Ground-state phase diagram of the Ising model on the chain

The infinite chain has a site at every integer x, and R is the distance between two sites. Each site has a spin σ = ±1, and H = Σ J σᵢσⱼ + Σ Y σᵢσⱼσₖσₗ, counting each pair once, with couplings labelled by symmetry class. Y acts on every image of the straight row −1, 0, 1, 2 (1 per site).

class | R² | example | pairs per site
1 | 1 | 0 to 1 | 1
2 | 4 | 0 to 2 | 1
3 | 9 | 0 to 3 | 1

Bound the ground-state energy per site, E₀, for all real J₁, J₂, J₃ and Y.

With spatial averages C = ⟨σᵢσⱼ⟩ and U = ⟨σᵢσⱼσₖσₗ⟩, the energy per site is E = J₁C₁ + J₂C₂ + J₃C₃ + YU. An inequality that holds in every state of a small cluster can be averaged over all the cluster's symmetry images. That makes it a linear constraint on these moments in any configuration, periodic or not. Below, a, b, c, … are the values on a cluster's sites, in order, and brackets give the classes of their pairs.

On the straight row a at −1, b at 0, c at 1, d at 2, add these lines, whose means follow the arrows:
  −bc → −C₁
  ad → C₃
  −abcd → −U
Over 2⁴ states the least sum is −1, so L₁ = 1 − C₁ + C₃ − U ≥ 0.
On the sites of L₁, add:
  bc → C₁
  −ad → −C₃
  −abcd → −U
Over 2⁴ states the least sum is −1, so L₂ = 1 + C₁ − C₃ − U ≥ 0.
On the straight row a at −1, b at 0, c at 1, d at 2 [ab, bc, cd in class 1; ac, bd in 2; ad in 3; abcd in U], ⟨(1−a)(1+b)(1+c)(1−d) + (1+a)(1−b)(1−c)(1+d)⟩ = 2 − 2C₁ − 4C₂ + 2C₃ + 2U, so L₃ = 1 − C₁ − 2C₂ + C₃ + U ≥ 0.
On the sites of L₃, ⟨(1−a)(1−b)(1+c)(1+d) + (1+a)(1+b)(1−c)(1−d)⟩ = 2 + 2C₁ − 4C₂ − 2C₃ + 2U, so L₄ = 1 + C₁ − 2C₂ − C₃ + U ≥ 0.
On the sites of L₃, ⟨(1−a)(1+b)(1−c)(1+d) + (1+a)(1−b)(1+c)(1−d)⟩ = 2 − 6C₁ + 4C₂ − 2C₃ + 2U, so L₅ = 1 − 3C₁ + 2C₂ − C₃ + U ≥ 0.
On the sites of L₃, ⟨(1−a)(1−b)(1−c)(1−d) + (1+a)(1+b)(1+c)(1+d)⟩ = 2 + 6C₁ + 4C₂ + 2C₃ + 2U, so L₆ = 1 + 3C₁ + 2C₂ + C₃ + U ≥ 0.

These enclose a polytope with 6 vertices. As E is linear, its least value at a vertex bounds E₀ from below.

vertex | k with Lₖ = 0 | C₁ | C₂ | C₃ | U | E
I | 1, 2, 3, 4, 5 | 1 | 1 | 1 | 1 | J₁ + J₂ + J₃ + Y
II | 1, 2, 3, 4, 6 | −1 | 1 | −1 | 1 | J₂ + Y − J₁ − J₃
III | 2, 4, 5, 6 | −1/3 | −1/3 | 1 | −1/3 | (3J₃ − J₁ − J₂ − Y)/3
IV | 3, 4, 5, 6 | 0 | 0 | 0 | −1 | −Y
V | 1, 2, 5, 6 | 0 | −1 | 0 | 1 | Y − J₂
VI | 1, 3, 5, 6 | 1/3 | −1/3 | −1 | −1/3 | (J₁ − J₂ − 3J₃ − Y)/3

Periodic structures realize these:
I: σ = +1 everywhere.
II: σ = −1 only where x ≡ 0 mod 2 (2-site cell).
III: σ = −1 only where x ≡ 0 mod 3 (3-site cell).
IV: σ = +1 only where x ≡ 0 mod 4 (4-site cell).
V: σ = −1 only where x ≡ 0, 1 mod 4 (4-site cell).
VI: σ = −1 only where x ≡ 0, 1, 2 mod 6 (6-site cell).

As all 6 are realized, the bound is always exact. A realized vertex is a ground state wherever no adjacent vertex (in brackets) is lower, for example:
IV: J₁ + J₂ + J₃ + 2Y ≥ 0 (I), J₂ + 2Y ≥ J₁ + J₃ (II), 3J₃ + 2Y ≥ J₁ + J₂ (III), J₁ + 2Y ≥ J₂ + 3J₃ (VI).
V: J₁ + 2J₂ + J₃ ≥ 0 (I), 2J₂ ≥ J₁ + J₃ (II), 2J₂ + 3J₃ ≥ J₁ + 4Y (III), J₁ + 2J₂ ≥ 3J₃ + 4Y (VI).
VI: J₁ + 2J₂ + 3J₃ + 2Y ≥ 0 (I), J₂ + Y ≥ J₁ (II), J₂ + 3J₃ ≥ J₁ + 2Y (IV), 3J₃ + 4Y ≥ J₁ + 2J₂ (V).

The last table starts from the box in which each moment has its own range, and admits the Lₖ by cluster size. It counts the region's vertices and those that a structure realizes. The searches whose results were kept took 0.05 s, with candidate clusters and inequalities already listed.

inequalities | vertices | realized | relative volume
none | 16 | 2 | 18.0
up to 4 sites | 6 | 6 | 1.00